Anticommuting sets for the transverse-field Ising model on an open chain of seven sites

Each site has a spin ½ with Pauli matrices X, Y, Z, and a string is a product of these. Enclose the lowest eigenvalue E₀ of
  (a) H = 2Z₁Z₂ + 3Z₂Z₃ + 3Z₃Z₄ + 3Z₄Z₅ + 3Z₅Z₆ + 2Z₆Z₇ − 4X₁ − 4X₂ − 3X₃ − 3X₄ − 3X₅ − 4X₆ − 4X₇
  (b) H = 3Z₁Z₂ + 3Z₂Z₃ + 3Z₃Z₄ + 3Z₄Z₅ + 3Z₅Z₆ + 3Z₆Z₇ − 2X₁ − 2X₂ − 2X₃ − 2X₄ − 2X₅ − 2X₆ − 2X₇

Bounds are rounded outwards (lower ones down, upper ones up). Percentages come from the rounded numbers as printed.

(a) Giving each term its own lowest eigenvalue, E₀ ≥ −41. These terms anticommute:
  Z₁Z₂ with X₁, X₂
  Z₂Z₃ with X₂, X₃
  Z₃Z₄ with X₃, X₄
  Z₄Z₅ with X₄, X₅
  Z₅Z₆ with X₅, X₆
  Z₆Z₇ with X₆, X₇
A sum Σ aP of mutually anticommuting strings squares to Σ a², so it is at least −√(Σ a²). Splitting the terms into such groups,
  −4X₁ + 2Z₁Z₂ ≥ −√(16 + 4) = −2√5
  −4X₂ + 3Z₂Z₃ ≥ −√(16 + 9) = −5
  −3X₄ + 3Z₃Z₄ ≥ −√(9 + 9) = −3√2
  −3X₅ + 3Z₄Z₅ ≥ −√(9 + 9) = −3√2
  −4X₆ + 3Z₅Z₆ ≥ −√(16 + 9) = −5
  −4X₇ + 2Z₆Z₇ ≥ −√(16 + 4) = −2√5
  −3X₃ ≥ −3
and E₀ ≥ −13 − 6√2 − 4√5 ≥ −30.4296.

Putting a = ⟨P⟩ gives Σ⟨P⟩² ≤ 1 on any such set. These inequalities can be added with weights, even where the sets overlap. The weighted sets
  5 × {Z₁Z₂, X₁}
  6 × {Z₂Z₃, X₂}
  4 × {Z₃Z₄, X₃}
  2 × {Z₃Z₄, X₄}
  2 × {Z₄Z₅, X₄}
  4 × {Z₄Z₅, X₅}
  6 × {Z₅Z₆, X₆}
  5 × {Z₆Z₇, X₇}
add up to 5⟨Z₁Z₂⟩² + 6⟨Z₂Z₃⟩² + 6⟨Z₃Z₄⟩² + 6⟨Z₄Z₅⟩² + 6⟨Z₅Z₆⟩² + 5⟨Z₆Z₇⟩² + 5⟨X₁⟩² + 6⟨X₂⟩² + 4⟨X₃⟩² + 4⟨X₄⟩² + 4⟨X₅⟩² + 6⟨X₆⟩² + 5⟨X₇⟩² ≤ 34. By Cauchy–Schwarz, with each squared coupling divided by its coefficient in that sum,
  ⟨H⟩² ≤ 34·(4/5 + 9/6 + 9/6 + 9/6 + 9/6 + 4/5 + 16/5 + 16/6 + 9/4 + 9/4 + 9/4 + 16/6 + 16/5) = 5321/6,
so E₀ ≥ −29.7798.

For an upper bound, start from the state with X₁ = X₂ = X₃ = X₄ = X₅ = X₆ = X₇ = 1. With c = cos θ and s = sin θ, U = exp(iθG/2) has U†PU = cP + i·sPG if P anticommutes with G. Apply U in turn for
  G = Z₄Y₅, c₁ = 15/17, s₁ = −8/17
  G = Y₃Z₄, c₂ = 15/17, s₂ = −8/17
  G = Z₅Y₆, c₃ = 12/13, s₃ = −5/13
  G = Y₂Z₃, c₄ = 12/13, s₄ = −5/13
Only products of the fixed strings have nonzero means in the starting state, so ⟨Z₁Z₂⟩ = ⟨Z₆Z₇⟩ = 0, ⟨Z₂Z₃⟩ = s₄ = −5/13, ⟨Z₃Z₄⟩ = s₂ = −8/17, ⟨Z₄Z₅⟩ = s₁ = −8/17, ⟨Z₅Z₆⟩ = s₃ = −5/13, ⟨X₁⟩ = ⟨X₇⟩ = 1, ⟨X₂⟩ = c₄ = 12/13, ⟨X₃⟩ = c₂c₄ = 180/221, ⟨X₄⟩ = c₁c₂ = 225/289, ⟨X₅⟩ = c₁c₃ = 180/221, ⟨X₆⟩ = c₃ = 12/13. This gives ⟨H⟩ = 3·(−5/13) + 3·(−8/17) + 3·(−8/17) + 3·(−5/13) − 4 − 4·(12/13) − 3·(180/221) − 3·(225/289) − 3·(180/221) − 4·(12/13) − 4 ≤ −27.7383.

Hence −29.7798 ≤ E₀ ≤ −27.7383, a gap of 7.4% of the trial energy's depth below the spectrum's mean (at 0). Numerically (uncertified) E₀ ≈ −28.3890, so the lower bound has 68% of the slack. In the numerical ground state the sets have Σ⟨P⟩² ≈ 1.00, 0.95, 0.87, 0.83, 0.83, 0.87, 0.95, 1.00. Equality in the bound would need, among other things, ⟨Z₁Z₂⟩ ≈ −0.46, ⟨Z₆Z₇⟩ ≈ −0.46 and ⟨Z₂Z₃⟩ ≈ −0.57, where that state has −0.27, −0.27 and −0.45.

(b) Term by term, E₀ ≥ −32. Grouping the terms,
  −2X₂ + 3Z₁Z₂ ≥ −√(4 + 9) = −√13
  −2X₃ + 3Z₂Z₃ ≥ −√(4 + 9) = −√13
  −2X₄ + 3Z₃Z₄ ≥ −√(4 + 9) = −√13
  −2X₅ + 3Z₄Z₅ ≥ −√(4 + 9) = −√13
  −2X₆ + 3Z₅Z₆ ≥ −√(4 + 9) = −√13
  −2X₇ + 3Z₆Z₇ ≥ −√(4 + 9) = −√13
  −2X₁ ≥ −2
and E₀ ≥ −2 − 6√13 ≥ −23.6334.

The weighted sets
  6 × {Z₁Z₂, X₁}
  1 × {Z₁Z₂, X₂}
  5 × {Z₂Z₃, X₂}
  2 × {Z₂Z₃, X₃}
  4 × {Z₃Z₄, X₃}
  3 × {Z₃Z₄, X₄}
  3 × {Z₄Z₅, X₄}
  4 × {Z₄Z₅, X₅}
  2 × {Z₅Z₆, X₅}
  5 × {Z₅Z₆, X₆}
  1 × {Z₆Z₇, X₆}
  6 × {Z₆Z₇, X₇}
add up to 7⟨Z₁Z₂⟩² + 7⟨Z₂Z₃⟩² + 7⟨Z₃Z₄⟩² + 7⟨Z₄Z₅⟩² + 7⟨Z₅Z₆⟩² + 7⟨Z₆Z₇⟩² + 6⟨X₁⟩² + 6⟨X₂⟩² + 6⟨X₃⟩² + 6⟨X₄⟩² + 6⟨X₅⟩² + 6⟨X₆⟩² + 6⟨X₇⟩² ≤ 42. By Cauchy–Schwarz,
  ⟨H⟩² ≤ 42·(9/7 + 9/7 + 9/7 + 9/7 + 9/7 + 9/7 + 4/6 + 4/6 + 4/6 + 4/6 + 4/6 + 4/6 + 4/6) = 520,
so E₀ ≥ −2√130 ≥ −22.8036.

For an upper bound, take these blocks side by side (unnormalized, with Z = 1 on ↑):
  2|↑↑⟩ + |↑↓⟩ + 6|↓↑⟩ + |↓↓⟩ on sites 1 and 2, with ⟨X₁⟩ = 13/21, ⟨X₂⟩ = 8/21, ⟨Z₂⟩ = 19/21, ⟨Z₁Z₂⟩ = −16/21
  |↑⟩ + 5|↓⟩ on site 3, with ⟨X₃⟩ = 5/13, ⟨Z₃⟩ = −12/13
  |↑↑⟩ + 6|↑↓⟩ + |↓↓⟩ on sites 4 and 5, with ⟨X₄⟩ = ⟨X₅⟩ = 6/19, ⟨Z₄⟩ = 18/19, ⟨Z₅⟩ = −18/19, ⟨Z₄Z₅⟩ = −17/19
  2|↑↑⟩ + 6|↑↓⟩ + |↓↑⟩ + |↓↓⟩ on sites 6 and 7, with ⟨X₆⟩ = 8/21, ⟨Z₆⟩ = 19/21, ⟨X₇⟩ = 13/21, ⟨Z₆Z₇⟩ = −16/21
A term's mean is the product of its parts' means in the blocks. This gives ⟨H⟩ = 3·(−16/21) + 3·(19/21)·(−12/13) + 3·(−12/13)·(18/19) + 3·(−17/19) + 3·(−18/19)·(19/21) + 3·(−16/21) − 2·(13/21) − 2·(8/21) − 2·(5/13) − 2·(6/19) − 2·(6/19) − 2·(8/21) − 2·(13/21) ≤ −20.9884.

Hence −22.8036 ≤ E₀ ≤ −20.9884, a gap of 8.6% of the trial energy's depth below the spectrum's mean (at 0). Numerically E₀ ≈ −21.2091, so the lower bound has 88% of the slack. In the ground state the sets have Σ⟨P⟩² ≈ 0.96, 0.75, 0.87, 0.84, 0.87, 0.86, 0.86, 0.87, 0.84, 0.87, 0.75, 0.96. Equality in the bound would need, among other things, ⟨X₄⟩ ≈ 0.61, ⟨X₃⟩ ≈ 0.61 and ⟨X₅⟩ ≈ 0.61, where that state has 0.41, 0.42 and 0.42.